Model of an ion on sidebands of two modes with a Stark term and a cross-Kerr term: which of two sectors lies lower

A doublet (σz = ±1, σ₊ = σ₋† = |↑⟩⟨↓|) couples to untruncated oscillators a and b. In units of a's quantum,
H = a†a + 1.5b†b + 0.25σz − 0.1σz a†a + 0.05a†a b†b + 0.6(a²σ₊ + a†²σ₋) + 0.2(b†σ₊ + bσ₋).
E₁ is the lowest energy among the states that H connects to |0,0,↑⟩ (no quanta in a, none in b), and E₂ the same for |1,0,↓⟩. Enclose E₂ − E₁.

Bounds are rounded outwards (lower ones down, upper ones up), and pivots are rounded down. Gaps come from the printed numbers.

First sector. bσ₋ annihilates |0,0,↑⟩, and a†²σ₋ and b†σ₊ alternately generate |0,0,↑⟩, |2,0,↓⟩, |2,1,↑⟩, |4,1,↓⟩, |4,2,↑⟩, …. In this chain d(n) = ⟨n|H|n⟩ and β(n) = ⟨n−1|H|n⟩², counting sites from 0.
|2j,j,↑⟩: d(2j) = 2j + 1.5j + 0.25 − 0.1(2j) + 0.05j(2j) = 0.1j² + 3.3j + 0.25, β(2j) = 0.04j.
|2j+2,j,↓⟩: d(2j+1) = (2j+2) + 1.5j − 0.25 + 0.1(2j+2) + 0.05j(2j+2) = 0.1j² + 3.8j + 1.95, β(2j+1) = 0.36(2j+2)(2j+1).
Thus d = 0.25, 1.95, 3.65, 5.85, 7.25, 9.95, 11.05, 14.25, … and β = 0, 0.72, 0.04, 4.32, 0.08, 10.8, 0.12, 20.16, ….

Second sector. a²σ₊ annihilates |1,0,↓⟩, and b†σ₊ and a†²σ₋ alternately generate |1,0,↓⟩, |1,1,↑⟩, |3,1,↓⟩, |3,2,↑⟩, |5,2,↓⟩, ….
|2j+1,j,↓⟩: d(2j) = (2j+1) + 1.5j − 0.25 + 0.1(2j+1) + 0.05j(2j+1) = 0.1j² + 3.75j + 0.85, β(2j) = 0.36(2j+1)(2j).
|2j+1,j+1,↑⟩: d(2j+1) = (2j+1) + 1.5(j+1) + 0.25 − 0.1(2j+1) + 0.05(2j+1)(j+1) = 0.1j² + 3.45j + 2.7, β(2j+1) = 0.04(j+1).
Thus d = 0.85, 2.7, 4.7, 6.25, 8.75, 10, 13, 13.95, … and β = 0, 0.04, 2.16, 0.08, 7.2, 0.12, 15.12, 0.16, ….

In the first sector, ψ = (50, −21, 1) has Σψ² = 2942 and Σdψ² = 625 + 859.95 + 3.65 = 1488.6, and the links subtract 2(1050√0.72 + 21√0.04) ≥ 1790.3, so ⟨H⟩ ≤ (1488.6 − 1790.3)/2942 ≤ −0.102. For any weight q > 0, a link can lower the energy by at most qψ(n)² + (β/q)ψ(n−1)², by a completed square. So H ≥ diag R, with R(n) = d(n) − q(n) − β(n+1)/q(n+1) and q(0) = 0. In the second sector, q(2j) = 1.25(2j+1) and q(2j+1) = 1.25(j+1) give, for n ≥ 1,
R(2j) = 0.1j² + 3.75j + 0.85 − 1.25(2j+1) − 0.032 = 0.1j² + 1.25j − 0.432,
R(2j+1) = 0.1j² + 3.45j + 2.7 − 1.25(j+1) − 0.288(2j+2) = 0.1j² + 1.624j + 0.874.
Beyond site 3, R(n) ≥ R(4) = 2.468 ≥ x = 0.818, so there the pivots of H − x, eliminated inwards by p(n) = d(n) − x − β(n+1)/p(n+1), are at least q(n). From q(4) = 6.25, rounding down:
p(3): 5.432 − 7.2/6.25 → 4.28
p(2): 3.882 − 0.08/4.28 → 3.863
p(1): 1.882 − 2.16/3.863 → 1.322
p(0): 0.032 − 0.04/1.322 → 0.001
All are positive, so E₂ ≥ 0.818 > −0.102 ≥ E₁.

Conversely, for E₂, ψ = (20, −3, 1) has Σψ² = 410 and Σdψ² = 340 + 24.3 + 4.7 = 369, and the links subtract 2(60√0.04 + 3√2.16) ≥ 32.81, so ⟨H⟩ ≤ (369 − 32.81)/410 ≤ 0.82. For E₁, q(2j) = 1.25j and q(2j+1) = 1.25(2j+2) give
R(2j) = 0.1j² + 3.3j + 0.25 − 1.25j − 0.288(2j+1) = 0.1j² + 1.474j − 0.038,
R(2j+1) = 0.1j² + 3.8j + 1.95 − 1.25(2j+2) − 0.032 = 0.1j² + 1.3j − 0.582.
Beyond site 3, R(n) ≥ R(5) = 2.418 ≥ x = −0.104, and from q(4) = 2.5:
p(3): 5.954 − 0.08/2.5 → 5.922
p(2): 3.754 − 4.32/5.922 → 3.024
p(1): 2.054 − 0.04/3.024 → 2.04
p(0): 0.354 − 0.72/2.04 → 0.001
Hence 0.92 ≤ E₂ − E₁ ≤ 0.82 + 0.104 = 0.924.

With more digits, and the two gaps' sum relative to the splitting of about 0.923:
last site kept | E₁ | E₂ | both gaps/splitting | decided | time
1 | [−0.1058, −0.1010] | [0.8193, 0.8287] | 0.015 | yes | 9 ms
2 | [−0.10308, −0.10260] | [0.81967, 0.81978] | 6.4e-4 | yes | 8 ms
3 | [−0.1029839, −0.1029812] | [0.819718, 0.819732] | 1.8e-5 | yes | 8 ms
So 0.922699 ≤ E₂ − E₁ ≤ 0.922716 from the last row, against 0.6 without the coupling. The last row's upper states have ⟨a†a⟩ ≈ 0.296, ⟨b†b⟩ ≈ 7.22e-4 and ⟨σz⟩ ≈ 0.705, against ⟨a†a⟩ ≈ 1.01, ⟨b†b⟩ ≈ 0.0256 and ⟨σz⟩ ≈ −0.955 (uncertified).

With the couplings scaled by λ:
λ | E₂ − E₁
0.25 | [0.624, 0.625]
0.5 | [0.694, 0.695]
0.75 | [0.798, 0.799]
1 | [0.922, 0.923]
1.25 | [1.05, 1.06]
1.5 | [1.16, 1.17]
2 | [1.16, 1.17]